Weighted clusters for the spin-1/2 XXZ model on the stacked star lattice, J = (−0.5, −1, −0.5), Δ = −4

Spins 1/2 sit on the infinite stacked star lattice (identical layers directly above each other). Its 3D cell has six sites (A1 to A6), and A6(0,−1,0) is A6 shifted by (0,−1,0) cells. Each cell's 15 bonds form three symmetry classes:
class 1, J₁ = −0.5: A1–A2, A1–A3, A2–A3, A4–A5, A4–A6, A5–A6 (in a layer, making triangles)
class 2, J₂ = −1: A1–A6(0,−1,0), A2–A4, A3–A5(−1,0,0) (in a layer, making dimers)
class 3, J₃ = −0.5: A1–A1(0,0,1), A2–A2(0,0,1), A3–A3(0,0,1), A4–A4(0,0,1), A5–A5(0,0,1), A6–A6(0,0,1) (between layers, making chains)
H = Σ J (SˣᵢSˣⱼ + SʸᵢSʸⱼ + Δ SᶻᵢSᶻⱼ) counts each bond once, with Δ = −4 and ħ = 1. Bound the ground-state energy per site, e.

Bounds are rounded outwards (lower ones down, upper ones up). Unless stated otherwise, gaps and percentages come from the printed numbers.

Let t₁, t₂, t₃ be the means of ⟨SˣSˣ + SʸSʸ⟩ over each class and z₁, z₂, z₃ those of ⟨SᶻSᶻ⟩ over each class. Then e = −0.5 t₁ − 0.5 t₂ − 0.5 t₃ + 2z₁ + 2z₂ + 2z₃. One bond splits by its total Sᶻ, with levels −0.75, −0.25, 0.5 in classes 1 and 3; −1.5, −0.5, 1 in class 2. Term by term, e ≥ −2 × 0.75 − (1/2) × 1.5 = −2.2500.

Any state bounds e from above. These repeat a unit along the given cell vectors, perhaps with commuting or disjoint gates on top, so that interval arithmetic can evaluate them on the infinite lattice.
optimized unit | repeated by | e ≤
twelve unentangled spins | (1,0,0) (0,1,1) (0,0,2) | −1.1666
twelve spins with 30 commuting gates exp(−iθSᶻSᶻ), one a bond, in local axes | (1,0,0) (0,1,1) (0,0,2) | −1.2045
one 12-site cluster | (1,0,0) (0,1,0) (0,0,2) | −1.2000
one 12-site cluster joined by one 4-site, two 3-site and one 2-site gate | (1,0,0) (0,1,0) (0,0,2) | −1.2048

For Anderson's cluster bound, spread one cell's total couplings, −3 for t₁, −3 for t₂, −3 for t₃, 12 for z₁, 12 for z₂ and 12 for z₃, over the matching terms in a cluster, to make an operator W. Averaged over its symmetry copies, ⟨W⟩ = 6e in the ground state, so e ≥ λ/6 for its lowest eigenvalue λ. The weights can be tuned, and other terms added with weights that cancel over equivalent places, since neither changes that average. These are five of 38 clusters tried with tuned weights, each the best trade-off of bound and simplicity in its size range, except IV, picked as a weaker contrast:
I, A1 with its five neighbours: A1, A6(0,−1,0), A2, A3, A1(0,0,1), A1(0,0,−1)
II, a class-2 bond with seven of its eight neighbours: A1, A6(0,−1,0), A1(0,0,1), A1(0,0,−1), A6(0,−1,1), A6(0,−1,−1), A2, A3, A4(0,−1,0)
III, a class-3 bond with its eight neighbours and two further sites: A1, A1(0,0,1), A6(0,−1,0), A6(0,−1,1), A1(0,0,−1), A1(0,0,2), A6(0,−1,−1), A6(0,−1,2), A2, A3, A2(0,0,1), A3(0,0,1)
IV, a square with six of its ten neighbours and two further sites: A1, A2, A2(0,0,1), A1(0,0,1), A3, A3(0,0,1), A5(−1,0,0), A5(−1,0,1), A4, A4(0,0,1), A6(0,−1,0), A6(0,−1,1)
V, a class-3 bond with its eight neighbours and four further sites: A1, A1(0,0,1), A6(0,−1,0), A6(0,−1,1), A1(0,0,−1), A1(0,0,2), A6(0,−1,−1), A6(0,−1,2), A1(0,0,−2), A1(0,0,3), A2, A3, A2(0,0,1), A3(0,0,1)

The table has certified lower bounds on e, with the number of free weights in brackets. The gap is from a row's best bound to the best trial state's energy, relative to that energy's magnitude, 1.2048.
cluster | sites | bonds by class | equal weights | tuned weights | added pair terms | added four-site terms | gap | seconds
I | 6 | 3+1+2 | −1.3348 | −1.2464 (2) | none free | none free | 3.5% | 0.4
II | 9 | 4+3+4 | −1.3755 | −1.2235 (10) | −1.2215 (26) | not run | 1.4% | 1
III | 12 | 6+4+8 | −1.2949 | −1.2166 (12) | −1.2151 (28) | not run | 0.85% | 6
IV | 12 | 6+6+6 | −1.2674 | −1.2592 (2) | none free | −1.2592 (3) | 4.5% | 2
V | 14 | 6+4+10 | −1.2838 | −1.2152 (14) | −1.2135 (42) | not run | 0.72% | 56
On V, tuned weights close 87% of the gap from −1.2838 and added pair terms 2.2%. The 9 sites of II beat the 12 of IV by 0.0377.

Number the sites of III from 1 to 12. Each row's terms share its weight evenly.
for | terms | equal weight | mean in a ground state of that W | tuned weight
t₁ | 1–9, 1–10, 2–11, 2–12 | −2 | 0.063 | −3.08
t₁ | 9–10, 11–12 | −1 | 0.195 | 0.08
t₂ | 1–3, 2–4 | −1.5 | 0.161 | −2.4
t₂ | 5–7, 6–8 | −1.5 | 0.269 | −0.6
t₃ | 1–2 | −0.375 | 0.052 | −0.85
t₃ | 1–5, 2–6 | −0.75 | 0.055 | −1.41
t₃ | 3–4 | −0.375 | 0.059 | −0.7
t₃ | 3–7, 4–8 | −0.75 | 0.060 | −0.05
t₃ | 9–11, 10–12 | −0.75 | 0.331 | 0.01
z₁ | 1–9, 1–10, 2–11, 2–12 | 8 | −0.067 | 8.08
z₁ | 9–10, 11–12 | 4 | −0.109 | 3.92
z₂ | 1–3, 2–4 | 6 | −0.240 | 13.98
z₂ | 5–7, 6–8 | 6 | −0.247 | −1.98
z₃ | 1–2 | 1.5 | −0.213 | 10.29
z₃ | 1–5, 2–6 | 3 | −0.203 | 3.56
z₃ | 3–4 | 1.5 | −0.220 | −4.21
z₃ | 3–7, 4–8 | 3 | −0.206 | 2.34
z₃ | 9–11, 10–12 | 3 | −0.218 | 0.02
Equal weights let t₃ be 0.052 on 1–2 but 0.331 on the equivalent 9–11. Tuning gives these two terms the weights −0.85 and 0.0050, and both means become 0.048 in a mixture of the tuned W's lowest states. For total Sᶻ = 0, 1, 2, 3, 4, W's lowest levels are −7.2999, −7.2860, −7.1951, −6.8597, −5.5576, and no other sector goes below the least of them. With these rounded weights, interval Cholesky factorization proves W ≥ −7.2999, so e ≥ −1.2167. The table's −1.2166 comes from a separate certificate, with the weights tuned to seven decimals.

That optimum still tells apart operators that the lattice makes equivalent. Added terms equalize the sets (a) and (b) in turn, each the best of up to four tried, using three of the 16 further free weights.
set | added terms | mean just before its turn | weight
(a) | SˣSˣ + SʸSʸ on 1–11, 1–12, 2–9, 2–10 | 0.009 | −0.175
(a) | SˣSˣ + SʸSʸ on 5–9, 5–10, 6–11, 6–12 | 0.024 | 0.159
(a) | SˣSˣ + SʸSʸ on 9–12, 10–11 | 0.077 | 0.016
(b) | Sᶻ₁Sᶻ₈, Sᶻ₂Sᶻ₇ | −0.224 | 2.082
(b) | Sᶻ₄Sᶻ₅, Sᶻ₃Sᶻ₆ | −0.226 | −2.082
The 18 earlier weights are now −3.071, 0.071, −2.451, −0.549, −0.945, −1.427, −0.5, −0.144, 0.016, 8.08, 3.92, 13.877, −1.877, 9.919, 4.651, −3.37, 0.8, 0. With this rounding, W ≥ −7.2934, so e ≥ −1.2156, a gain of 0.0011. With unrounded weights, the two steps bring 41% and 59% of the gain. The table's −1.2151 comes from a separate certificate, with all 28 free weights tuned to seven decimals.

The best lower bound is the table's entry for V with added pair terms, whose certificate isn't printed. So −1.2135 ≤ e ≤ −1.2048, which is 0.0382 to 0.0469 below the unentangled state's −1.1666.
uncertified mean | optimum of cluster V | best trial state | difference × coefficient in e
t₁ | 0.0285 | 0.0216 | 0.0035
t₂ | 0.1278 | 0.1043 | 0.0118
t₃ | 0.0428 | 0.0270 | 0.0079
z₁ | −0.0820 | −0.0817 | 0.0006
z₂ | −0.2447 | −0.2466 | −0.0038
z₃ | −0.2303 | −0.2359 | −0.0112
The last column adds up to 0.0088, which differs from cluster V's gap of 0.0087 owing to rounding.

Retuning cluster III, without added terms, at other values of Δ gives these bounds, beside some of its uncertified means:
Δ | e ≥ | z₁ | z₂ | z₃
−7 | −2.0683 | −0.08 | −0.25 | −0.24
−6 | −1.7815 | −0.08 | −0.25 | −0.24
−5 | −1.4969 | −0.08 | −0.25 | −0.24
−3 | −0.9460 | −0.08 | −0.24 | −0.21
−2 | −0.7017 | −0.08 | −0.21 | −0.15
0 | −0.4297 | −0.04 | −0.08 | −0.03
Used as a trial state at another Δ, the original ground state has energy e + (−0.5 z₁ − 0.5 z₂ − 0.5 z₃)(Δ + 4), which can't be below that row's bound. Since e ≤ −1.2048, Δ = −3 gives 0.5 z₁ + 0.5 z₂ + 0.5 z₃ ≤ (−0.9460 + 1.2048)/(−1) ≤ −0.258 and Δ = −7 gives 0.5 z₁ + 0.5 z₂ + 0.5 z₃ ≥ (−2.0683 + 1.2048)/3 ≥ −0.288.